Three-index conditions on a few orbitals: TiCl₄, (10e, 10o)

The model geometry is Td, with these bond lengths in Å: each Ti–Cl 2.17. H is the Coulomb Hamiltonian of 10 electrons in the 10 natural orbitals of a ¹A₁ CASSCF/def2-SVP solution, with 40 inner orbitals (17 a₁, 3 a₂, 10 b₁, 10 b₂) kept full. This finite model is defined by its integrals in double precision, and its lower bounds say nothing about the continuum.

Orbitals (C2v labels; main atomic weights):
1 (a₁), 2 (a₂): π(Ti–Cl); Cl 3p 84%, Ti 3d 16%
3 (a₁): σ(Ti–Cl); Cl 3p 76%, Ti 3d 24%
4 (b₁): σ(Ti–Cl1, Ti–Cl2); Cl1/Cl2 3p 65%, Ti 3d 24%
5 (b₂): σ(Ti–Cl3, Ti–Cl4); Cl3/Cl4 3p 65%, Ti 3d 24%
6 (a₁): σ*(Ti–Cl); Ti 3d 71%, Cl 3p 23%
7 (b₁): σ*(Ti–Cl1, Ti–Cl2); Ti 3d 71%, Cl1/Cl2 3p 19%
8 (b₂): σ*(Ti–Cl3, Ti–Cl4); Ti 3d 71%, Cl3/Cl4 3p 19%
9 (a₁), 10 (a₂): π*(Ti–Cl); Ti 3d 83%, Cl 3p 16%

The determinant Φ with occupations |2222200000⟩ lies at −2685.9445 hartree. E is H's lowest singlet eigenvalue, in millihartree (mEh) from there, and −E will be called the correlation energy. On which orbitals must T1 and T2′ be imposed to mend the DQG lower bound?

Energy bounds are rounded outwards (lower ones down, upper ones up). The gaps and percentages that follow come from the printed numbers.

⟨H⟩ is linear in the one- and two-electron density matrices (the moments), so its minimum under conditions that every state obeys is a lower bound, here certified in interval arithmetic. The minimizing moments are called the optimum. With annihilators a, occupations n = a†a and their total N, ⟨B†B⟩ ≥ 0 for any linear combination B of monomials aa (D), a†a† (Q) or a†a (G). For aaa (T1) or a†aa (T2), the three-electron terms cancel in ⟨B†B + BB†⟩ ≥ 0. T2′ is ⟨B†B + CC†⟩ ≥ 0, where C is of type a†aa and B adds single annihilators to it. The moments are spin-invariant, and obey the sum rules ⟨X(N − 10)⟩ = ⟨XS_z⟩ = 0 for X = 1 or a†a.

Full CI (4,956 ¹A₁ functions) gives a state Ψ with the leading weights |2222200000⟩ 0.920, |2211211000⟩ 0.0068, |2212110100⟩ 0.0068, |2112210001⟩ 0.0057, |1221201010⟩ 0.0053, |1222100110⟩ 0.0053 and occupations 1.974, 1.974, 1.961, 1.961, 1.961, 0.038, 0.038, 0.038, 0.027, 0.027. Ψ proves E ≤ −90.432 and is numerically exact, so a lower bound's gap to that is its own slack. DQG gives E ≥ −94.25 in 1.4 s, a gap of 3.818 mEh, or 4.2% of the correlation energy.

Restricted to k orbitals, T1 and T2′ are matrices with one row for each operator, or k(2k² − k + 1) spin-adapted rows. The DQG optimum, with (uncertified) occupations 1.971, 1.971, 1.957, 1.957, 1.957, 0.042, 0.042, 0.042, 0.029, 0.029, violates them by over 10⁻⁵ on 0 of the 45 pairs, 7 of the 120 triples and 50 of the 210 quadruples of orbitals. An eigenvalue is the least value of a condition's mean square over B with coefficients of norm 1. Each line below adds the conditions on one of the most violated sets to DQG, or on all sets of a size at once, as separate matrices.
orbitals | rows | lowest eigenvalue | E ≥ | DQG gap closed
{1,3,9} | 48 | −0.00058 | −94.24 | 0.3%
{4,6,7} | 48 | −0.00024 | −94.25 | 0%
{5,6,8} | 48 | −0.00024 | −94.25 | 0%
{4,5,7,8} | 116 | −0.0012 | −94.16 | 2.4%
{1,3,6,9} | 116 | −0.0010 | −94.19 | 1.6%
{3,4,6,7} | 116 | −0.00095 | −94.17 | 2.1%
{3,5,6,8} | 116 | −0.00095 | −94.17 | 2.1%
all pairs | 630 | – | −94.25 | 0%
all triples | 5760 | – | −94.24 | 0.3%

Now grow the best of those quadruples, 4 [σ(Ti–Cl1, Ti–Cl2)], 5 [σ(Ti–Cl3, Ti–Cl4)], 7 [σ*(Ti–Cl1, Ti–Cl2)] and 8 [σ*(Ti–Cl3, Ti–Cl4)], by adding each time the orbital that exposes the lowest eigenvalue. The DQG optimum violates T1 on the set. Take B₁ = a₇↓a₇↑a₅↑, B₂ = a₈↑a₇↓a₄↑, B₃ = a₈↓a₇↑a₄↑ and B₄ = a₈↓a₈↑a₅↑ (braces are anticommutators).
rounded mean of | Ψ | DQG
{B₁†, B₁} = n₅↑n₇↑n₇↓ + (1−n₅↑)(1−n₇↑)(1−n₇↓) = 1 − n₅↑ − n₇↑ − n₇↓ + n₅↑n₇↑ + n₅↑n₇↓ + n₇↑n₇↓ | 0.020617 | 0.023457
{B₂†, B₂} = n₄↑n₇↓n₈↑ + (1−n₄↑)(1−n₇↓)(1−n₈↑) | 0.013907 | 0.014216
{B₃†, B₃} = n₄↑n₇↑n₈↓ + (1−n₄↑)(1−n₇↑)(1−n₈↓) | 0.001257 | 0.000839
{B₄†, B₄} = n₅↑n₈↑n₈↓ + (1−n₅↑)(1−n₈↑)(1−n₈↓) | 0.000906 | 0.000431
{B₁†, B₂} = −[n₇↓ + (1−n₇↓)]a†₅↑a†₇↑a₈↑a₄↑ = −a†₅↑a†₇↑a₈↑a₄↑ | 0.014959 | 0.016440
{B₁†, B₃} = [n₇↑ + (1−n₇↑)]a†₅↑a†₇↓a₈↓a₄↑ = a†₅↑a†₇↓a₈↓a₄↑ | −0.001449 | −0.001847
{B₁†, B₄} = [n₅↑ + (1−n₅↑)]a†₇↑a†₇↓a₈↓a₈↑ = a†₇↑a†₇↓a₈↓a₈↑ | 0.000648 | 0.000314
{B₂†, B₃} = [n₄↑ + (1−n₄↑)]a†₇↓a†₈↑a₈↓a₇↑ = a†₇↓a†₈↑a₈↓a₇↑ | −0.000615 | −0.000445
{B₂†, B₄} = −[n₈↑ + (1−n₈↑)]a†₄↑a†₇↓a₈↓a₅↑ = −a†₄↑a†₇↓a₈↓a₅↑ | 0.000247 | −0.000175
{B₃†, B₄} = [n₈↓ + (1−n₈↓)]a†₄↑a†₇↑a₈↑a₅↑ = a†₄↑a†₇↑a₈↑a₅↑ | −0.000010 | 0.000327
For B = B₁ − B₂ + 3B₃ − 3B₄, the last column gives ⟨B†B + BB†⟩ = 0.023457 + 0.014216 + 9×0.000839 + 9×0.000431 − 2×0.016440 − 6×0.001847 − 6×0.000314 + 6×0.000445 − 6×0.000175 − 18×0.000327 = −0.001009, against 0.016843 in Ψ.
The DQG optimum violates T2′ on the set. Take B₁ = a†₈↓a₇↓a₇↑, B₂ = a†₅↓a₇↑a₄↓ and B₃ = a†₅↑a₇↑a₄↑.
rounded mean of | Ψ | DQG
{B₁†, B₁} = n₇↑n₇↓(1−n₈↓) + (1−n₇↑)(1−n₇↓)n₈↓ = n₈↓ + n₇↑n₇↓ − n₇↑n₈↓ − n₇↓n₈↓ | 0.02049 | 0.02353
{B₂†, B₂} = n₄↓(1−n₅↓)n₇↑ + (1−n₄↓)n₅↓(1−n₇↑) | 0.01385 | 0.01368
{B₃†, B₃} = n₄↑(1−n₅↑)n₇↑ + (1−n₄↑)n₅↑(1−n₇↑) | 0.00120 | 0.00030
{B₁†, B₂} = −[n₇↑ + (1−n₇↑)]a†₅↓a†₇↓a₈↓a₄↓ = −a†₅↓a†₇↓a₈↓a₄↓ | 0.01496 | 0.01644
{B₁†, B₃} = −[n₇↑ + (1−n₇↑)]a†₅↑a†₇↓a₈↓a₄↑ = −a†₅↑a†₇↓a₈↓a₄↑ | 0.00145 | 0.00185
{B₂†, B₃} = −[n₇↑ + (1−n₇↑)]a†₄↓a†₅↑a₅↓a₄↑ = −a†₄↓a†₅↑a₅↓a₄↑ | 0.00060 | 0.00013
For B = B₁ − B₂ − 2B₃, the last column gives ⟨B†B + BB†⟩ = 0.02353 + 0.01368 + 4×0.00030 − 2×0.01644 − 4×0.00185 + 4×0.00013 = −0.00135, against 0.00582 in Ψ. With 116 rows on {4,5,7,8} (1.9 s), E ≥ −94.16: 2.4% of the DQG gap is closed.

Adding orbital 1, 2, 3, 6, 9 or 10 would expose an eigenvalue of about 0, −0.00002, −0.00020, −0.00018, about 0 or −0.00009, so 3 [σ(Ti–Cl)] is next. With 230 rows on {3,4,5,7,8} (1.3 s), E ≥ −94.16: 2.4% of the DQG gap is closed.

Adding orbital 1, 2, 6, 9 or 10 would expose an eigenvalue of −0.00003, −0.00007, −0.0014, −0.00011 or −0.00016, so 6 [σ*(Ti–Cl)] is next. The previous optimum violates T1 on the enlarged set. Take B₁ = a₈↑a₆↑a₄↑, B₂ = a₇↑a₆↑a₅↑ and B₃ = a₈↑a₇↑a₃↑.
rounded mean of | Ψ | optimum
{B₁†, B₁} = n₄↑n₆↑n₈↑ + (1−n₄↑)(1−n₆↑)(1−n₈↑) = 1 − n₄↑ − n₆↑ − n₈↑ + n₄↑n₆↑ + n₄↑n₈↑ + n₆↑n₈↑ | 0.0167 | 0.0181
{B₂†, B₂} = n₅↑n₆↑n₇↑ + (1−n₅↑)(1−n₆↑)(1−n₇↑) | 0.0167 | 0.0181
{B₃†, B₃} = n₃↑n₇↑n₈↑ + (1−n₃↑)(1−n₇↑)(1−n₈↑) | 0.0161 | 0.0166
{B₁†, B₂} = [n₆↑ + (1−n₆↑)]a†₄↑a†₈↑a₇↑a₅↑ = a†₄↑a†₈↑a₇↑a₅↑ | −0.0150 | −0.0167
{B₁†, B₃} = [n₈↑ + (1−n₈↑)]a†₄↑a†₆↑a₇↑a₃↑ = a†₄↑a†₆↑a₇↑a₃↑ | 0.0156 | 0.0175
{B₂†, B₃} = −[n₇↑ + (1−n₇↑)]a†₅↑a†₆↑a₈↑a₃↑ = −a†₅↑a†₆↑a₈↑a₃↑ | −0.0156 | −0.0175
For B = B₁ − B₂ − 2B₃, the last column gives ⟨B†B + BB†⟩ = 0.0181 + 0.0181 + 4×0.0166 + 2×0.0167 − 4×0.0175 − 4×0.0175 = −0.0040, against 0.0030 in Ψ.
The previous optimum violates T2′ on the enlarged set. Take B₁ = a†₈↓a₇↑a₆↓, B₂ = a†₈↑a₇↑a₆↑, B₃ = a†₅↑a₇↑a₃↑ and B₄ = a†₅↓a₇↑a₃↓.
rounded mean of | Ψ | optimum
{B₁†, B₁} = n₆↓n₇↑(1−n₈↓) + (1−n₆↓)(1−n₇↑)n₈↓ = n₈↓ + n₆↓n₇↑ − n₆↓n₈↓ − n₇↑n₈↓ | 0.01827 | 0.02086
{B₂†, B₂} = n₆↑n₇↑(1−n₈↑) + (1−n₆↑)(1−n₇↑)n₈↑ | 0.01731 | 0.01921
{B₃†, B₃} = n₃↑(1−n₅↑)n₇↑ + (1−n₃↑)n₅↑(1−n₇↑) | 0.01678 | 0.01711
{B₄†, B₄} = n₃↓(1−n₅↓)n₇↑ + (1−n₃↓)n₅↓(1−n₇↑) | 0.01646 | 0.01681
{B₁†, B₂} = −[n₇↑ + (1−n₇↑)]a†₆↓a†₈↑a₈↓a₆↑ = −a†₆↓a†₈↑a₈↓a₆↑ | 0.00157 | 0.00234
{B₁†, B₃} = [n₇↑ + (1−n₇↑)]a†₅↑a†₆↓a₈↓a₃↑ = a†₅↑a†₆↓a₈↓a₃↑ | 0.00237 | 0.00344
{B₁†, B₄} = [n₇↑ + (1−n₇↑)]a†₅↓a†₆↓a₈↓a₃↓ = a†₅↓a†₆↓a₈↓a₃↓ | 0.01556 | 0.01747
{B₂†, B₃} = [n₇↑ + (1−n₇↑)]a†₅↑a†₆↑a₈↑a₃↑ = a†₅↑a†₆↑a₈↑a₃↑ | 0.01556 | 0.01747
{B₂†, B₄} = [n₇↑ + (1−n₇↑)]a†₅↓a†₆↑a₈↑a₃↓ = a†₅↓a†₆↑a₈↑a₃↓ | 0.00237 | 0.00344
{B₃†, B₄} = −[n₇↑ + (1−n₇↑)]a†₃↑a†₅↓a₅↑a₃↓ = −a†₃↑a†₅↓a₅↑a₃↓ | 0.00156 | 0.00198
For B = B₁ + B₂ − B₃ − B₄, the last column gives ⟨B†B + BB†⟩ = 0.02086 + 0.01921 + 0.01711 + 0.01681 + 2×0.00234 − 2×0.00344 − 2×0.01747 − 2×0.01747 − 2×0.00344 + 2×0.00198 = −0.00101, against 0.00336 in Ψ. With 402 rows on {3,4,5,6,7,8} (1.5 s), E ≥ −93.94: 8.1% of the DQG gap is closed.

Adding orbital 1, 2, 9 or 10 would expose an eigenvalue of −0.00020, −0.00022, −0.00035 or −0.00030, so 9 [π*(Ti–Cl)] is next. The previous optimum violates T1 on the enlarged set. Take B₁ = a₉↑a₆↑a₃↑, B₂ = a₉↑a₇↑a₄↑, B₃ = a₈↑a₆↑a₅↑ and B₄ = a₇↑a₆↑a₄↑, with {B₂†, B₃} = 0.
rounded mean of | Ψ | optimum
{B₁†, B₁} = n₃↑n₆↑n₉↑ + (1−n₃↑)(1−n₆↑)(1−n₉↑) = 1 − n₃↑ − n₆↑ − n₉↑ + n₃↑n₆↑ + n₃↑n₉↑ + n₆↑n₉↑ | 0.001231 | 0.001687
{B₂†, B₂} = n₄↑n₇↑n₉↑ + (1−n₄↑)(1−n₇↑)(1−n₉↑) | 0.001092 | 0.001144
{B₃†, B₃} = n₅↑n₆↑n₈↑ + (1−n₅↑)(1−n₆↑)(1−n₈↑) | 0.000512 | 0.000168
{B₄†, B₄} = n₄↑n₆↑n₇↑ + (1−n₄↑)(1−n₆↑)(1−n₇↑) | 0.000512 | 0.000168
{B₁†, B₂} = [n₉↑ + (1−n₉↑)]a†₃↑a†₆↑a₇↑a₄↑ = a†₃↑a†₆↑a₇↑a₄↑ | 0.000616 | 0.000625
{B₁†, B₃} = [n₆↑ + (1−n₆↑)]a†₃↑a†₉↑a₈↑a₅↑ = a†₃↑a†₉↑a₈↑a₅↑ | 0.000197 | 0.000257
{B₁†, B₄} = [n₆↑ + (1−n₆↑)]a†₃↑a†₉↑a₇↑a₄↑ = a†₃↑a†₉↑a₇↑a₄↑ | −0.000197 | −0.000257
{B₂†, B₄} = −[n₄↑n₇↑ − (1−n₄↑)(1−n₇↑)]a†₉↑a₆↑ = (1 − n₄↑ − n₇↑)a†₉↑a₆↑ | −0.000214 | −0.000325
{B₃†, B₄} = [n₆↑ + (1−n₆↑)]a†₅↑a†₈↑a₇↑a₄↑ = a†₅↑a†₈↑a₇↑a₄↑ | −0.000010 | 0.000093
For B = B₁ + B₂ − 4B₃ + 5B₄, the last column gives ⟨B†B + BB†⟩ = 0.001687 + 0.001144 + 16×0.000168 + 25×0.000168 + 2×0.000625 − 8×0.000257 − 10×0.000257 − 10×0.000325 − 40×0.000093 = −0.000627, against 0.019261 in Ψ. With 644 rows on {3,4,5,6,7,8,9} (2.1 s), E ≥ −93.87: 10% of the DQG gap is closed.

Adding orbital 1, 2 or 10 would expose an eigenvalue of −0.0013, −0.00033 or −0.00043, so 1 [π(Ti–Cl)] is next. The previous optimum violates T1 on the enlarged set. For B = a₉↑a₃↑a₁↑, {B†, B} = n₁↑n₃↑n₉↑ + (1−n₁↑)(1−n₃↑)(1−n₉↑) = 1 − n₁↑ − n₃↑ − n₉↑ + n₁↑n₃↑ + n₁↑n₉↑ + n₃↑n₉↑ has the mean 0.0003 in Ψ, but −0.0003 in that optimum.
The previous optimum violates T2′ on the enlarged set. Take B₁ = a†₁↑a₇↑a₃↑, B₂ = a†₁↓a₇↑a₃↓, B₃ = a†₉↓a₇↑a₆↓ and B₄ = a†₉↑a₇↑a₆↑.
rounded mean of | Ψ | optimum
{B₁†, B₁} = (1−n₁↑)n₃↑n₇↑ + n₁↑(1−n₃↑)(1−n₇↑) = n₁↑ − n₁↑n₃↑ − n₁↑n₇↑ + n₃↑n₇↑ | 0.01744 | 0.01952
{B₂†, B₂} = (1−n₁↓)n₃↓n₇↑ + n₁↓(1−n₃↓)(1−n₇↑) | 0.01695 | 0.01887
{B₃†, B₃} = n₆↓n₇↑(1−n₉↓) + (1−n₆↓)(1−n₇↑)n₉↓ | 0.01312 | 0.01384
{B₄†, B₄} = n₆↑n₇↑(1−n₉↑) + (1−n₆↑)(1−n₇↑)n₉↑ | 0.01193 | 0.01195
{B₁†, B₂} = −[n₇↑ + (1−n₇↑)]a†₁↓a†₃↑a₃↓a₁↑ = −a†₁↓a†₃↑a₃↓a₁↑ | 0.00076 | 0.00081
{B₁†, B₃} = [n₇↑ + (1−n₇↑)]a†₃↑a†₉↓a₆↓a₁↑ = a†₃↑a†₉↓a₆↓a₁↑ | 0.00119 | 0.00162
{B₁†, B₄} = [n₇↑ + (1−n₇↑)]a†₃↑a†₉↑a₆↑a₁↑ = a†₃↑a†₉↑a₆↑a₁↑ | 0.01318 | 0.01475
{B₂†, B₃} = [n₇↑ + (1−n₇↑)]a†₃↓a†₉↓a₆↓a₁↓ = a†₃↓a†₉↓a₆↓a₁↓ | 0.01318 | 0.01475
{B₂†, B₄} = [n₇↑ + (1−n₇↑)]a†₃↓a†₉↑a₆↑a₁↓ = a†₃↓a†₉↑a₆↑a₁↓ | 0.00119 | 0.00162
{B₃†, B₄} = −[n₇↑ + (1−n₇↑)]a†₆↓a†₉↑a₉↓a₆↑ = −a†₆↓a†₉↑a₉↓a₆↑ | 0.00076 | 0.00045
For B = 6B₁ + 4B₂ − 5B₃ − 8B₄, the last column gives ⟨B†B + BB†⟩ = 36×0.01952 + 16×0.01887 + 25×0.01384 + 64×0.01195 + 48×0.00081 − 60×0.00162 − 96×0.01475 − 40×0.01475 − 64×0.00162 + 80×0.00045 = −0.01656, against 0.14780 in Ψ. With 968 rows on {1,3,4,5,6,7,8,9} (3.8 s), E ≥ −93.52: 19% of the DQG gap is closed.

Adding orbital 2 or 10 would expose an eigenvalue of −0.00037 or −0.00048, so 10 [π*(Ti–Cl)] is next. With 1,386 rows on {1,3,4,5,6,7,8,9,10} (5.5 s), E ≥ −93.31: 25% of the DQG gap is closed.

Orbital 2 [π(Ti–Cl)] comes last. With 1,910 rows on {1,2,3,4,5,6,7,8,9,10} (12 s), E ≥ −91.141: 81% of the DQG gap is closed, and 0.709 mEh (0.78% of the correlation energy) is left.